A static Holstein distortion of the Hubbard model on the chain of corner-sharing tetrahedra at n = 1

Spin-½ electrons move on an infinite one-dimensional lattice with sites A, B, C, D, E and F in each cell. Each cell's bonds, with the far end's cell offset in brackets, are of three types:
  α: A–B, A–C, B–D, C–D, D–E, D–F, E–A(1), F–A(1)
  β: A–D, D–A(1)
  γ: B–C, E–F
Coordination numbers are 6 for A and D, and 3 for B, C, E and F.

  H = −Σ_bonds t T_ij + Σ_sites U d_i,

with T_ij = Σ_σ (c†_iσ c_jσ + h.c.), n_i = n_i↑ + n_i↓ and d_i = n_i↑ n_i↓. Here t = 1 and U = 1. There is n = 1 electron per site, and e is the ground-state energy per site. A static distortion adds u n_i to H on B and C, and subtracts it on E and F, at an elastic cost Ku² per site, with |u| ≤ 4. For which K does the minimum of Φ = e(u) + Ku² provably lie at u ≠ 0, and where?

Bounds on e, Φ and |u| are rounded outwards (lower ones down, upper ones up), and the limits on K down. Gaps come from the printed numbers.

Lower bounds come from Anderson's argument. In a symmetry-averaged state equivalent terms have equal means, so one cell of H − μ Σ n_i has the same mean as any cluster operator h with the same total coefficient for each type of term. That mean is at least the lowest level of h over all particle numbers, or the sum of these if several clusters share h. The equivalent sites are A ~ D and B ~ C ~ E ~ F. At u ≠ 0 only the symmetries that keep the distortion count, so some types split. The coefficients are optimized on the sites A0 B0 C0 D0 (I) and D0 E0 F0 A1 (II), and then on A0 B0 C0 D0 E0 F0 A1 B1, there with T_ij and S_i·S_j allowed on further pairs (S_i the spin at i), in 9 s a point. Sites are named by position, so B1 is site B of cell 1. Upper bounds are from matrix-product states of bond dimension up to 56. The gap between the two is given relative to the energy 1.2068 that the undistorted trial state gains over uncorrelated sites, filled at random so as to minimize just the on-site terms. At u = 0 these have energy 0.

At u = 0, with sites numbered from 1 as listed, the coefficients on four sites, at μ = 1.64, round to
  h on I = −4(T_12 + T_13 + T_24 + T_34)/4 − T_14 − T_23 + (d_1 + d_4)/2 + 2(d_2 + d_3)/2 − 1.64(n_1 + n_4)/2 − 3.28(n_2 + n_3)/2.
  h on II = −4(T_12 + T_13 + T_24 + T_34)/4 − T_14 − T_23 + (d_1 + d_4)/2 + 2(d_2 + d_3)/2 − 1.64(n_1 + n_4)/2 − 3.28(n_2 + n_3)/2.
With 0, 1, 2, … electrons the lowest levels are about 0.00, −4.27, −8.34, −8.713, −8.711, −8.41, −8.05, −7.52, −6.84 on I; 0.00, −4.27, −8.34, −8.713, −8.711, −8.41, −8.05, −7.52, −6.84 on II. The proved minima give e ≥ [−8.7131 − 8.7131 + 1.64 × 6]/6 ≥ −1.2644. A separate certificate, not shown, has less rounded coefficients, and its own minima over all particle numbers give −1.2639.

At u = 2, the coefficients on four sites, at μ = 1.5, round to
  h on I = −4(T_12 + T_13 + T_24 + T_34)/4 − T_14 − T_23 + 1.73(d_1 + d_4)/2 + 2(d_2 + d_3)/2 + (n_2 + n_3)/2 − 2.58(n_1 + n_4)/2.
  h on II = −4(T_12 + T_13 + T_24 + T_34)/4 − T_23 − T_14 + 0.27(d_1 + d_4)/2 + 2(d_2 + d_3)/2 − 7(n_2 + n_3)/2 − 0.42(n_1 + n_4)/2.
The levels are about 0.00, −3.59, −6.936, −6.934, −6.50, −5.35, −4.04, −1.93, 0.57 on I; 0.00, −5.44, −10.59, −12.68, −14.29, −14.353, −14.354, −13.50, −12.57 on II. The proved minima give e ≥ [−6.9357 − 14.3543 + 1.5 × 6]/6 ≥ −2.0484. A separate certificate with less rounded coefficients gives −2.0482.

The table's other lower bounds, including all those on 8 sites, come from separate certificates that are not shown. Unless stated otherwise, what follows uses the better lower bound in each row.
u | lower bound, 4 sites | lower bound, 8 sites | upper bound | gap
0 | −1.2639 | −1.2162 | −1.2068 | 0.78%
0.25 | −1.2919 | −1.2213 | – | –
0.5 | −1.3369 | −1.2968 | −1.2892 | 0.63%
1 | −1.5452 | −1.4911 | −1.4815 | 0.80%
1.5 | −1.7876 | −1.7134 | −1.7003 | 1.1%
2 | −2.0482 | −1.9573 | −1.9409 | 1.4%
2.5 | −2.3233 | −2.2179 | −2.1988 | 1.6%
3 | −2.6096 | −2.4915 | −2.4704 | 1.7%
4 | −3.2066 | −3.0686 | – | –

The lattice distorts if some trial state has Φ below the lower bound at u = 0:
  u = 0.5: (−1.2162 + 1.2892)/0.5² proves it for K < 0.292
  u = 1: (−1.2162 + 1.4815)/1² proves it for K < 0.265
  u = 1.5: (−1.2162 + 1.7003)/1.5² proves it for K < 0.215
  u = 2: (−1.2162 + 1.9409)/2² proves it for K < 0.181
  u = 2.5: (−1.2162 + 2.1988)/2.5² proves it for K < 0.157
  u = 3: (−1.2162 + 2.4704)/3² proves it for K < 0.139
So u ≠ 0 for every K < 0.292. The bound from four sites would reach K < 0.217. If the trial energy at u = 0 were exact, the limit would be 0.329.

A symmetry reverses u, and e is concave in u since H is linear in it. So between grid points e lies above the chords of the lower bounds. At K = 0.23 the best trial state has Φ ≤ −1.4815 + 0.23 × 1² ≤ −1.2515.
range of u | slope of the chord | Φ is at least | verdict
0 to 0.25 | −0.0204 | −1.2167 | excluded
0.25 to 0.5 | −0.302 | −1.2393 | excluded
0.5 to 1 | −0.3886 | −1.2667 | possible
1 to 1.5 | −0.4446 | −1.2611 | possible
1.5 to 2 | −0.4878 | −1.1959 | excluded
2 to 2.5 | −0.5212 | −1.0373 | excluded
2.5 to 3 | −0.5472 | −0.7804 | excluded
3 to 4 | −0.5771 | −0.4215 | excluded
Solving for the crossings, and rounding outwards, leaves 0.58 ≤ |u| ≤ 1.18.

At K = 0.16, u = 1.5 gives Φ ≤ −1.3403, which leaves 1.08 ≤ |u| ≤ 1.82. At K = 0.5, u = 0 gives Φ ≤ −1.2068, which leaves |u| ≤ 0.16. At K = 1, u = 0 gives Φ ≤ −1.2068, which leaves |u| ≤ 0.11.